Density-matrix conditions for a star with 5 arms in the attractive Hubbard model

The six sites have one orbital each, and the five bonds are 1–2, 1–3, 1–4, 1–5 and 1–6. The Hamiltonian is H = −t Σ hᵢⱼ + Σ εᵢnᵢ + U Σ nᵢ↑nᵢ↓, where hᵢⱼ = Σσ (c†ᵢσ cⱼσ + h.c.) hops along a bond. Here t = 1 and U = −4, so energies are in units of t. The site energy εᵢ is −1 on sites 2, 3, 4, 5 and 6, and 0 elsewhere.

We bound E₀, the lowest energy of this finite lattice model with four electrons and any spin, by minimizing ⟨H⟩ under conditions that every two-electron density matrix obeys. The dual solutions are verified in interval arithmetic.

Bounds are rounded outwards (lower ones down, upper ones up). Gaps, gains and their percentages come from the printed numbers, and those marked ≤ are rounded up.

The one-electron levels are −2.791, −1 (four times) and 1.791, so four free electrons leave an open shell, with two in the four orbitals at −1. The best determinant found gives E₀ ≤ −12.8986 and a numerical eigenvector of spin 0 over 225 determinants gives E₀ ≤ −13.4491, a correlation energy of 0.5505.

Averaged over spin rotations and the 120 permutations of the sites that preserve H, the one- and two-electron density matrices have 26 distinct entries, which fix ⟨H⟩ and are tied by ⟨Σnᵢ⟩ = 4 and ⟨c†c(Σnᵢ − 4)⟩ = 0. Condition D asks for ⟨A†A⟩ ≥ 0 for every combination A of products cc, which gives blocks of 21 singlet and 15 triplet pairs. Alone, it lets all 6 electron pairs take the ground state of two electrons with the one-body terms divided by 3. That energy is at least −4.7486 for a singlet and −1.2638 for a triplet, so E₀ ≥ 6×(−4.7486) = −28.4916.

Q does the same for c†c†, and G for c†c less a constant, with 36 charge and 36 spin operators. T1 and T2 ask for ⟨A†A + AA†⟩ ≥ 0 with A made of ccc or of c†cc, in which three-electron terms cancel; T2 has 216 spin-½ and 90 spin-3/2 operators. Symmetry splits the blocks further.

conditions | largest block | seconds | E₀ ≥ | gap/correlation energy
DQ | 9 | 0.04 | −28.492 | 2733%
DG | 12 | 0.06 | −13.4871 | 6.9%
DQG | 12 | 0.06 | −13.4871 | 6.9%
DQG + T1 | 19 | 0.1 | −13.4871 | 6.9%
DQG + T2 terms within a bond | 15 | 0.09 | −13.4852 | 6.6%
DQG + T2 terms on any two sites | 30 | 0.1 | −13.4631 | 2.5%
DQG + T1 + T2 | 60 | 0.3 | −13.4492 | ≤0.02%

The optima found violate the missing conditions by these lowest eigenvalues, for A with a unit vector of coefficients over distinct products of spin orbitals.

optimum | Q (singlet, triplet) | G (charge, spin) | T1 (spin ½, 3/2) | T2 (spin ½, 3/2)
D | ≥ 0, ≥ 0 | −0.85, −1.0 | −0.29, −0.23 | −1.0, −1.0
DQ | imposed | −0.85, −1.0 | −0.29, −0.23 | −1.0, −1.0
DG | ≥ 0, ≥ 0 | imposed | ≥ 0, ≥ 0 | −0.016, −0.011
DQG | imposed | imposed | ≥ 0, ≥ 0 | −0.016, −0.011
DQG + T1 | imposed | imposed | imposed | −0.016, −0.011

A most violated T2 operator at the DQG optimum has 0%, 28% and 72% of its weight on one, two and three sites. Of the 0.0379 that T1 and T2 gain together, T1 alone brings 0% and T2 within bonds 5%. Taking one block out of DQG lowers its unrounded bound by 14.853 for G's spin block and 0.017 for D's singlets, and by under 0.001 for D's triplets, Q's singlets, Q's triplets or G's charge block. Some of the uncertified optimal moments compare with the symmetry-averaged trial state's as follows.

moment | DQ | DQG | all five | trial state
⟨n₁⟩ | 0.275 | 0.679 | 0.634 | 0.634
⟨n₂⟩ | 0.745 | 0.664 | 0.673 | 0.673
⟨n₁↑n₁↓⟩ | 0.329 | 0.218 | 0.186 | 0.186
⟨n₂↑n₂↓⟩ | 1.099 | 0.293 | 0.298 | 0.298
⟨h₁₂⟩ | 0.293 | 0.688 | 0.676 | 0.676
⟨S₁·S₂⟩ | −0.025 | −0.037 | −0.039 | −0.039
natural occupation 1 | 1.049 | 1.663 | 1.635 | 1.635
natural occupation 2 | 0.704 | 0.565 | 0.576 | 0.576
natural occupation 3 | 0.704 | 0.565 | 0.576 | 0.576
natural occupation 4 | 0.704 | 0.565 | 0.576 | 0.576

As U varies, the first three rungs give these lower bounds.

U | best determinant | trial spin | E₀ ≤ | DQ | DG | DQG | last gap/correlation energy
−4 | −12.8986 | 0 | −13.4491 | −28.492 | −13.4871 | −13.4871 | 6.9%
1 | −7.155 | 0 | −7.211 | −7.362 | −7.249 | −7.249 | 68%
2 | −6.821 | 0 | −6.971 | −7.259 | −7.058 | −7.058 | 58%
4 | −6.395 | 0 | −6.687 | −7.148 | −6.842 | −6.842 | 53%
8 | −5.992 | 0 | −6.427 | −7.052 | −6.657 | −6.649 | 51%
16 | −5.791 | 0 | −6.241 | −6.985 | −6.548 | −6.504 | 58%